Umbrella motion of formyl fluoride

Let x measure the pyramidal distortion at C in formyl fluoride (SMILES O=CF), as mass-weighted distance from planarity along a relaxed path, in units of 0.61 √u Å. In cm⁻¹, on the whole line,

H = −45.3 d²/dx² + V, V = 5894x² − 364x⁴ + 41x⁶.

V was fitted to CCSD(T)/def2-TZVPP energies for |x| ≤ 1.4 (rms error 0.7 cm⁻¹); the rounded numbers define H. Bound the lowest even and odd levels, E₀ and E₁, and their difference δ. All claims are about this model, not about experiment.

Bounds, including derived ones and any figure marked "at most", are rounded outwards (lower ones down, upper ones up). Widths, ratios and the percentage come from the printed numbers.

V has a single minimum, at x = 0, with harmonic quantum 1033. A tangent to V as a function of x² is an oscillator that lies under it:

V ≈ −0.12 + 5086.13x² + (0.0062 + 41x²)(x² − 4.4391)².

Dropping the last term gives E₀ ≥ 479.8, from −0.12 + √(45.3·5086.13). That falls short of the best upper bound below by 6.8% of the zero-point energy, 514.7. The tangent at x² = 4.44 gives E₁ ≥ 1438.4, from −1.58 + 3√(45.3·5086.45).

Bazley and Fox keep part of what was dropped: R² ≥ RPR for any projector P. For that take

V = −6056.694 + 6189.47x² + (152.6 + 41x²)(x² − 6.3)².

Its oscillator has states |n⟩ at −6056.694 + 529.512(2n + 1), and R = x² − 6.3 has ⟨n|R|n⟩ = 0.04278(2n + 1) − 6.3 and ⟨n + 2|R|n⟩ = 0.04278√((n + 1)(n + 2)). The rest of V is 152.6R² + 41(xR)². With P on the first N states of a given parity (in the last square, on x times those), only finitely many levels move. For N = 1, R|0⟩ = −6.257|0⟩ + 0.06049|2⟩ and xR|1⟩ = −1.276|0⟩ − 1.768|2⟩ + 0.04334|4⟩, so the even block is

[514.3, 34.7, −2.3; 34.7, −3280.5, −3.1; −2.3, −3.1, −1291.0],

with lowest eigenvalue at least −3281; the first unmoved even level is 827.0. The smaller of the two bounds E₀, and is still below the tangent bound. Upper ends in the table are Ritz values in the same N + 2 states.

N | E₀ | E₁ | δ | width/final δ | time
1 | [−3281, 515] | [−2229, 1540] | [−2744, 4821] | 7.4 | 7 ms
2 | [−1055, 515] | [−7, 1540] | [−522, 2595] | 3.0 | 7 ms
3 | [514.6536517, 514.6536571] | [1539.884266, 1539.884283] | [1025.2306, 1025.2307] | 9.8×10⁻⁸ | 8 ms
4 | [514.653657036, 514.653657056] | [1539.88428248, 1539.88428260] | [1025.2306, 1025.2307] | 9.8×10⁻⁸ | 8 ms

The two brackets separate at N = 3. At N = 2 the lower bound on E₀ is off by at most 1600 and the upper one by at most 0.35. The last row also gives E₂ in [2557.0921, 2557.0922] and E₃ in [3566.5526, 3566.5527]. So the fundamental of formyl fluoride is 0.9925 times the harmonic one, and the next spacing, in [1017.20781, 1017.20792], is provably smaller than δ.

With the same V and other masses, and R chosen afresh for each:

change | kinetic coefficient | N | E₀ | δ | lower end/1025.2306
D for H throughout | 33 | 4 | [439.515, 439.516] | [876.04, 876.05] | 0.854
T for H throughout | 28.7 | 4 | [409.975, 409.976] | [817.35, 817.36] | 0.797

Gaps and ratios use the printed bounds unless stated. Intermediate decimals and uncertified values are each rounded from full precision. The final bounds are the row N = 4, and the worked block is the row N = 1.